Diamagnetism and the Landau bound combined

A particle in the plane has H = Π² + V, where Π = p − A and ħ = 2m = 1. The field curl A is B = 4, and V = 3r. Enclose its lowest energy E₀ over all angular momenta.

Bounds are rounded outwards (lower ones down, upper ones up). Gaps and percentages come from the rounded numbers as printed.

As [Π₁, Π₂] = iB, Π² − B is a square. By the diamagnetic inequality also Π² ≥ div W − W² for any radial field W, with div W = W′ + W/r. Mixing them in shares θ and 1 − θ gives H ≥ U = V + θB + (1 − θ)(div W − W²).

θ = 1 has U = 3r + 4, and so E₀ ≥ 4.

θ = 0 with W = 1 has
  U = 3r + (1/r − 1) = 3r − 1 + 1/r
  r(U − 17/7) = 3r² − 24r/7 + 1 = 3(r − 4/7)² + 1/49 ≥ 0
so E₀ ≥ 17/7 > 2.428.

θ = 9/10 with W = 2 has
  U = 3r + (9/10)·4 + (1/10)(2/r − 4) = 3r + 16/5 + 1/(5r)
  r(U − 71/15) = 3r² − 23r/15 + 1/5 = 3(r − 23/90)² + 11/2700 ≥ 0
so E₀ ≥ 71/15 > 4.733.

Upper bound. Take A azimuthal, of size 2r. Radial states see the potential 4r² + 3r. The state ψ = e^(−a²r²/2) has ⟨rⁿ⁺²⟩/⟨rⁿ⟩ = (n + 2)/(2a²) and ⟨r⟩ = √π/(2a), and kinetic energy a². So ⟨H⟩ = a² + 4/a² + 3√π/(2a), which has a minimum near a = 1.57, and a = 3/2 gives E₀ ≤ 9/4 + 16/9 + √π = 145/36 + √π < 5.801.

So 4.733 ≤ E₀ ≤ 5.801, a gap of 26% of ⟨Π²⟩ (4.09). Numerically (uncertified) E₀ ≈ 5.7782. On the same scale the lower bounds 4.000, 2.428 and 4.733 miss it by 43%, 82% and 26%, and the upper by 0.56%.